The low levels of HeH₅⁶⁺ as an uneven chain

Nuclei 1–6, of charges 1, 2, 1, 1, 1, 1, are fixed on the z axis at 0, 1.2, 2, 2.8, 3.6 and 4.8. An electron in ℝ³, at distances r₁, …, r₆ from them, has H = −½Δ − 1/r₁ − 2/r₂ − 1/r₃ − 1/r₄ − 1/r₅ − 1/r₆ in atomic units. Which levels lie below −2.42, and in what order?

Bounds are rounded outwards (lower ones down, upper ones up). Gaps come from the printed bounds.

The point group is C∞v, and no two sites are equivalent. Sectors with axial angular momentum 0, 1, 2 are σ, π, δ; π is 2-fold. The second level of σ is called 2σ. One s orbital on each of the 6 sites spans 6×σ, and the 18 p orbitals span 6×σ and 6×π.

The table gives the distances Rᵢⱼ and, from their unrounded values, the potential of the other charges Zⱼ and ⟨H⟩ (rounded up) in each nucleus's own 1s orbital.
site | to 1 | to 2 | to 3 | to 4 | to 5 | to 6 | Σ Zⱼ/Rᵢⱼ | 1s energy
1 | 0 | 1.2 | 2 | 2.8 | 3.6 | 4.8 | 3.01 | −3.14
2 | 1.2 | 0 | 0.8 | 1.6 | 2.4 | 3.6 | 3.40 | −5.24
3 | 2 | 0.8 | 0 | 0.8 | 1.6 | 2.8 | 5.23 | −4.27
4 | 2.8 | 1.6 | 0.8 | 0 | 0.8 | 2 | 4.61 | −4.03
5 | 3.6 | 2.4 | 1.6 | 0.8 | 0 | 1.2 | 3.82 | −3.60
6 | 4.8 | 3.6 | 2.8 | 2 | 1.2 | 0 | 2.45 | −2.75

By Birman–Schwinger, the levels below −(2.2)²/2 are as many as the eigenvalues above 2.2 of Σ ZᵢPᵢₙ/n, where Zᵢ is site i's charge and Pᵢₙ projects on its shell n of Sturmians (hydrogen orbitals with exponent 2.2) in the inner product of −½Δ + 2.42. Past shell N, replacing 1/n by 0 can only lower that count, and by 1/(N+1) only raise it. The larger count is finite once 7/(N+1) < 2.2, from N = 3 on. Interval arithmetic gives these numbers of levels in each sector, and of states in all:
N | σ | π | others | states | time
2 | ≥2 | ≥0 | ≥0 | ≥2 | 9 ms
3 | 2–7 | 0–2 | 0 | 2–11 | 20 ms
4 | 3–5 | 1 | 0 | 5–7 | 40 ms
6 | 3–4 | 1 | 0 | 5–6 | 60 ms
8 | 4 | 1 | 0 | 6 | 90 ms
Once angular momentum 3 has no level, the centrifugal term empties all higher ones. So exactly 6 states, not counting spin, lie below −2.42.

Moving the exponent from 2.2 until a count changes encloses each level E.
level | N=4 (0.1 s) | N=8 (0.3 s) | N=18 (3.7 s) | functions | last gap/(−E)
1σ | [−5.85, −4.88] | [−5.55, −5.40] | [−5.505, −5.492] | 1026 | 0.2%
2σ | [−4.55, −3.68] | [−4.328, −4.230] | [−4.3021, −4.2945] | 1026 | 0.2%
3σ | [−3.59, −2.50] | [−3.30, −3.18] | [−3.2699, −3.2645] | 1026 | 0.2%
4σ | [−3.14, −1.97] | [−2.73, −2.54] | [−2.674, −2.661] | 1026 | 0.5%
1π | [−3.03, −2.53] | [−2.916, −2.885] | [−2.90986, −2.90911] | 918 | 0.03%
Of 4 pairs of levels in different sectors, these columns order 2, 4 and 4. N = 18 proves 1σ < 2σ < 3σ < 1π < 4σ.

The first excitation, to 2σ, costs between 1.18 and 1.22.

With all lengths times 0.5, N = 18 gives 1σ in [−8.3235, −8.3193], 2σ in [−5.8696, −5.8655], 3σ in [−3.9231, −3.9199], 1π in [−3.98199, −3.98168] and 4σ in [−3.0177, −3.0129]. So on the way 3σ crosses 1π.